A quantum Hall bilayer at total filling 1/4 of the n = 2 Landau level, with bare Coulomb repulsion

Spin-polarized electrons, half in each of two infinite planes, are confined to the n = 2 Landau level, at total filling ν = 1/4, with no tunnelling. Lengths are in magnetic lengths ℓ, and energies in e²/ℓ. The pair potential is v(r) = 1/r, with transform v̂(k) = 2π/k. The level's form factor is F = 1 − x + (1/8)x², with x = k². Between the layers it is v_o = v(√(r² + d²)), for separations d = 0.4, 1.5 and 4. We bound ε, the least interaction energy per particle less the uniform mean field, in this projected model.

Bounds are rounded outwards: lower ones and their terms down, and upper ones (the trial states' energies) up. Gaps and percentages come from the printed numbers.

A particle has on average aₘ ≥ 0 partners of relative angular momentum m in its own layer, and bₘ ≥ 0 in the other. The guiding centres Rⱼ have three nonnegative structure factors s = ⟨|Σⱼσⱼ exp(ik·Rⱼ)|²⟩/N, averaged over angles. In s₊, σ = 1 and the mean density's peak is removed; in s₋, σ = ±1 by layer; and in sₓ, σ flips the layer. With [f] = ∫s f exp(−x/2) dx, x = k² and Laguerre's Lₘ(x),

aₘ = 1/4 − 2(−1)ᵐ + ([Lₘ]₊ + [Lₘ]₋)/2, bₘ = 1/4 + ([Lₘ]₊ − [Lₘ]₋)/2, [Lₘ]ₓ = (−1)ᵐ(2 − bₘ).

The last relation holds because swapping a pair's labels is, by the statistics, swapping its positions. Likewise aₘ = 0 for even m. With U_± = F²(v̂ ± v̂_o)/(8π), ε = ε₀ + ([U₊]₊ + [U₋]₋)/2, where ε₀ = −½∫(U₊ + U₋) exp(−x/2) dx = −0.40146, rounded down. Since s ≥ 0, any W ≤ U has [W] ≤ [U], and any Y ≥ 0 has [Y] ≥ 0. A certificate is a W whose moment the constraints bound from below. Interval arithmetic proves each inequality for all x > 0.

d = 0.4.
W₊ = 0.059L₀ + 0.0015L₁ + 0.031L₂ + 0.016L₃ + 0.0435L₄ + 0.01L₅ = 0.161 − 0.3355x + 0.44x²/2 − 0.29x³/6 + 0.0935x⁴/24 − 0.01x⁵/120 ≤ U₊
W₋ = 0.027L₀ + 0.0015L₁ + 0.016L₂ + 0.004L₃ + 0.0225L₄ + 0.003L₅ = 0.074 − 0.1505x + 0.193x²/2 − 0.124x³/6 + 0.0375x⁴/24 − 0.003x⁵/120 ≤ U₋

x | 0.5 | 1.1 | 1.2 | 2.3 | 4.7 | 5.5 | 7 | 9.7
U₊ | 0.1750 | 0.0010 | 0.0002 | 0.1039 | 0.1443 | 0.0766 | 0.0020 | 0.9687
W₊ | 0.0424 | −0.0006 | −0.0004 | 0.0687 | 0.1358 | 0.0748 | −0.0325 | 0.8273
U₋ | 0.0246 | 0.0002 | 0.00003 | 0.0306 | 0.0589 | 0.0335 | 0.0010 | 0.5358
W₋ | 0.0204 | −0.00004 | −0.0002 | 0.0290 | 0.0578 | 0.0309 | −0.0083 | 0.5178

So [W₊]₊ + [W₋]₋ = 0.326 − 0.322ν + 0.032b₀ + 0.003a₁ + 0.015b₂ + 0.02a₃ + 0.012b₃ + 0.021b₄ + 0.013a₅ + 0.007b₅, and ε ≥ −0.40146 + 0.12275 = −0.27871.

d = 1.5.
W₊ = 0.0475L₀ + 0.004L₁ + 0.026L₂ + 0.012L₃ + 0.034L₄ + 0.0075L₅ = 0.131 − 0.2655x + 0.341x²/2 − 0.223x³/6 + 0.0715x⁴/24 − 0.0075x⁵/120 ≤ U₊
W₋ = 0.0465L₀ + 0.004L₁ + 0.025L₂ + 0.012L₃ + 0.034L₄ + 0.0075L₅ = 0.129 − 0.2635x + 0.34x²/2 − 0.223x³/6 + 0.0715x⁴/24 − 0.0075x⁵/120 ≤ U₋

x | 0.5 | 1.2 | 2.3 | 4.8 | 5.3 | 7 | 9.7 | 13
U₊ | 0.1343 | 0.0001 | 0.0742 | 0.1002 | 0.0697 | 0.0015 | 0.7593 | 5.799
W₊ | 0.0364 | −0.0003 | 0.0494 | 0.0968 | 0.0693 | −0.0186 | 0.6842 | 5.721
U₋ | 0.0652 | 0.0001 | 0.0603 | 0.0930 | 0.0654 | 0.0014 | 0.7452 | 5.748
W₋ | 0.0353 | −0.0006 | 0.0494 | 0.0929 | 0.0638 | −0.0311 | 0.6546 | 5.661

So [W₊]₊ + [W₋]₋ = 0.332 − 0.262ν + 0.001b₀ + 0.008a₁ + 0.001b₂ + 0.024a₃ + 0.015a₅, and ε ≥ −0.40146 + 0.13325 = −0.26821.

d = 4.
W₊ = 0.04765L₀ + 0.0037L₁ + 0.0253L₂ + 0.01215L₃ + 0.0346L₄ + 0.0075L₅ = 0.1309 − 0.26665x + 0.34435x²/2 − 0.22555x³/6 + 0.0721x⁴/24 − 0.0075x⁵/120 ≤ U₊
W₋ = 0.04775L₀ + 0.0037L₁ + 0.0253L₂ + 0.01215L₃ + 0.0346L₄ + 0.0075L₅ = 0.131 − 0.26665x + 0.34435x²/2 − 0.22555x³/6 + 0.0721x⁴/24 − 0.0075x⁵/120 ≤ U₋
Y = 0.0001L₀ ≥ 0

x | 0.5 | 1.2 | 2.5 | 5 | 7 | 9.5 | 13
U₊ | 0.1057 | 0.0001 | 0.0818 | 0.0856 | 0.0015 | 0.6274 | 5.773
W₊ | 0.0361 | −0.00003 | 0.0642 | 0.0854 | −0.0305 | 0.5394 | 5.769
U₋ | 0.0939 | 0.0001 | 0.0815 | 0.0856 | 0.0015 | 0.6274 | 5.773
W₋ | 0.0362 | 0.0001 | 0.0643 | 0.0855 | −0.0304 | 0.5395 | 5.769
Y | 0.0001 | 0.0001 | 0.0001 | 0.0001 | 0.0001 | 0.0001 | 0.0001

So [W₊]₊ + [W₋]₋ − [Y]ₓ = 0.3368 − 0.2618ν + 0.0074a₁ + 0.0243a₃ + 0.015a₅, and ε ≥ −0.40146 + 0.13567 = −0.26579.

Upper bounds come from Hartree–Fock states. In a coherent one every electron is in the layers' even superposition, and in a staggered one each layer has its own shifted copy of the pattern.

State | d = 0.4 | d = 1.5 | d = 4
coherent uniform occupation | −0.0848 | −0.0719 | −0.0628
coherent stripes | −0.2275 (period 6.1) | −0.1997 (period 6.2) | −0.1701 (period 6.2)
coherent triangular Wigner crystal | −0.2324 | −0.2056 | −0.1745
coherent triangular crystal of 2-particle bubbles | −0.2439 | −0.2131 | −0.1811
coherent triangular crystal of 3-particle bubbles | −0.2145 | −0.1907 | −0.1646
coherent triangular crystal of 4-particle bubbles | −0.1709 | −0.1564 | −0.1392
staggered stripes | −0.2240 (period 12) | −0.1975 (period 7.2) | −0.1968 (period 6.7)
staggered triangular Wigner crystal | −0.2307 | −0.2324 | −0.2324
staggered square Wigner crystal | −0.2353 | −0.2318 | −0.2297
staggered square crystal of 2-particle bubbles | −0.2373 | −0.2062 | −0.1811

Optimized lower bounds follow, first from the pair constraints up to a given m, and last with one group of them left out.

Constraints | d = 0.4 | d = 1.5 | d = 4 | Time
s ≥ 0 alone | −0.4015 | −0.4015 | −0.4015 | –
m ≤ 1 | −0.4015 | −0.4015 | −0.4015 | 0.2 s
m ≤ 3 | −0.4015 | −0.4015 | −0.4015 | 0.2 s
m ≤ 5 | −0.2773 | −0.2661 | −0.2655 | 0.2 s
m ≤ 7 | −0.2692 | −0.2515 | −0.2493 | 0.2 s
m ≤ 11 | −0.2687 | −0.2473 | −0.2427 | 0.4 s
m ≤ 15 | −0.2685 | −0.2473 | −0.2424 | 0.6 s
m ≤ 19 | −0.2684 | −0.2472 | −0.2424 | 0.9 s
m ≤ 19 without the statistics' zeros | −0.2685 | −0.2472 | −0.2424 | –
m ≤ 18 without aₘ ≥ 0 | −0.2964 | −0.2931 | −0.2930 | –
m ≤ 19 without bₘ ≥ 0 | −0.3007 | −0.2496 | −0.2425 | –
m ≤ 19 without sₓ ≥ 0 | −0.2684 | −0.2472 | −0.2424 | –

With gaps relative to the best trial energy:
At d = 0.4, −0.2684 ≤ ε ≤ −0.2439 (10%).
At d = 1.5, −0.2472 ≤ ε ≤ −0.2324 (6.4%).
At d = 4, −0.2424 ≤ ε ≤ −0.2324 (4.3%).

The first amplitudes at the relaxations' optima are uncertified, and 0 means under 0.0005.

m | 0 | 1 | 2 | 3 | 4 | 5 | 6 | 7
pseudopotential Vₘ in a layer | 0.506 | 0.360 | 0.373 | 0.315 | 0.337 | 0.259 | 0.226 | 0.205
d = 0.4, Vₘ across | 0.441 | 0.350 | 0.334 | 0.303 | 0.288 | 0.251 | 0.223 | 0.203
d = 0.4, aₘ | 0 | 0 | 0 | 0 | 0 | 0 | 0 | 0
d = 0.4, bₘ | 0 | 0.56 | 0 | 0 | 0 | 0 | 0 | 0
d = 1.5, Vₘ across | 0.325 | 0.290 | 0.268 | 0.249 | 0.232 | 0.215 | 0.200 | 0.187
d = 1.5, aₘ | 0 | 0 | 0 | 0 | 0 | 0 | 0 | 0
d = 1.5, bₘ | 0 | 0.75 | 0 | 0 | 0 | 0 | 0 | 0
d = 4, Vₘ across | 0.197 | 0.187 | 0.179 | 0.171 | 0.164 | 0.157 | 0.151 | 0.145
d = 4, aₘ | 0 | 0 | 0 | 0 | 0 | 0 | 0 | 0
d = 4, bₘ | 0 | 0 | 0 | 1.18 | 0.34 | 0.36 | 0.82 | 0.09